20 bosons in a tilted double well with repulsion: bounds from sums of squares

20 bosons share two modes, with hopping 0.3, energy offset 10 and on-site interaction U = 1. S_z is half the population difference, and a constant is dropped. On the 21 states of S = 10, with [S_x, S_y] = iS_z,
H = S_z² − 0.6 S_x + 10 S_z.
Bound the lowest eigenvalue E.

Bounds are rounded outwards (lower ones down, upper ones up). Gaps and percentages come from the printed numbers, unless stated otherwise.

A coherent state along the unit vector n has ⟨S_x²⟩ = 95 n_x² + 5, so ⟨H⟩ = 95 n_z² − 6 n_x + 100 n_z + 5. At n = (√0.7399, 0, −0.51), E ≤ −26.45. At the unrounded minimum the curvatures of ⟨H⟩/S are 0.6964 and 14.80, so harmonic fluctuations would lower its −26.452 by (√14.80 − √0.6964)²/4, to −28.721 (uncertified). With m the projection on the unrounded best n, the states m = 9 and 8 lie 7.75 and 15.3 above m = 10, and |⟨10|H|8⟩| ≈ 5.12. Mixing m ≥ 8 gives E ≤ −28.075, m ≥ 6 gives E ≤ −28.527, m ≥ 2 gives E ≤ −28.878 and m ≥ −6 gives E ≤ −28.932.

Berezin–Lieb. H is an integral over coherent-state projectors, which resolve the identity, of a function found by S_x → 11 n_x and S_x² → 11·11.5 n_x² − 5.5. So E is at least that function's minimum on the sphere. The function is 126.5 n_z² − 6.6 n_x + 110 n_z − 5.5. Adding 3.795 (n² − 1) and completing squares, E ≥ −5.5 − 3.795 − 3.3²/3.795 − 55²/130.295 ≥ −35.39.

Real squares. Adding 0.03 times the Casimir S_x² + S_y² + S_z² = 110 gives H + 3.3 = 0.03 S_x² + 0.03 S_y² + 1.03 S_z² − 0.6 S_x + 10 S_z. Completing each square, E ≥ −3.3 − 0.3²/0.03 − 5²/1.03 ≥ −30.58. Equality would need the sharp values S_x = 10, S_y = 0 and S_z ≈ −4.85, against ΔS_y ΔS_z ≥ |⟨S_x⟩|/2 = 5.

Complex squares are positive too, and bring in the commutators:
A = 0.028 S_x − 0.002 iS_y − 0.2155, A†A = 0.000784 S_x² + 0.000004 S_y² − 0.012068 S_x + 0.000056 S_z + 0.04644025,
B = 1.028 S_z − 0.169 iS_y + 4.999, B†B = 0.028561 S_y² + 1.056784 S_z² − 0.173732 S_x + 10.277944 S_z + 24.990001.
With 0.028 times the Casimir,
H + 3.08 = 0.028 S_x² + 0.028 S_y² + 1.028 S_z² − 0.6 S_x + 10 S_z = A†A/0.028 + B†B/1.028 + r S_y² − 0.2155²/0.028 − 4.999²/1.028,
where r = 0.028 − 0.002²/0.028 − 0.169²/1.028 ≈ 7.4×10⁻⁵ > 0. So E ≥ −3.08 − 0.2155²/0.028 − 4.999²/1.028 ≥ −29.05.

Diagonalization gives E ≤ −28.93295, which is about 2.48 below the best coherent state's −26.452. Gaps are shares of that 2.48. The ground state's unrounded moments give ⟨A†A/0.028⟩ ≈ 0.091, ⟨B†B/1.028⟩ ≈ 0.022 and ⟨r S_y²⟩ ≈ 0.0015. The harmonic estimate is too high by 8.5%. The best sums of squares of polynomials of degree d in the spin give these bounds, beside the (uncertified) moments of their dual solutions. Each row has its own certificate, which isn't printed, so d = 1 can beat the rounded squares above.
d | operators | E ≥ | gap | ⟨S_x²⟩ | ⟨S_y²⟩ | ⟨S_z²⟩ | ⟨S_x⟩ | ⟨S_z⟩ | time
1 | 4 | −29.04495 | 4.5% | 61.66 | 24.04 | 24.30 | 7.84 | −4.86 | 20 ms
2 | 9 | −28.93528 | 0.094% | 64.89 | 20.69 | 24.42 | 7.83 | −4.87 | 60 ms
3 | 16 | −28.93298 | 0.0012% | 64.92 | 20.66 | 24.42 | 7.84 | −4.87 | 0.2 s
exact | – | −28.93296 | – | 64.93 | 20.65 | 24.42 | 7.84 | −4.87 | –

For other spins, with the linear terms multiplied by S/10, the energy, that scale and each method's gap are below. The row S = 10 uses the figures above, and the others unrounded ones.
S | E ≤ | scale | Berezin–Lieb | real squares | d = 1 | d = 2
5/2 | −1.59 | 0.595 | 340% | 62% | 14% | 7.3%
5 | −6.91 | 1.22 | 289% | 66% | 9.1% | 1.5%
10 | −28.93 | 2.48 | 260% | 66% | 4.5% | 0.094%
20 | −118.29 | 5.00 | 246% | 66% | 2.3% | ≤0.01%
40 | −478.36 | 10.0 | 239% | 66% | 1.2% | ≤0.01%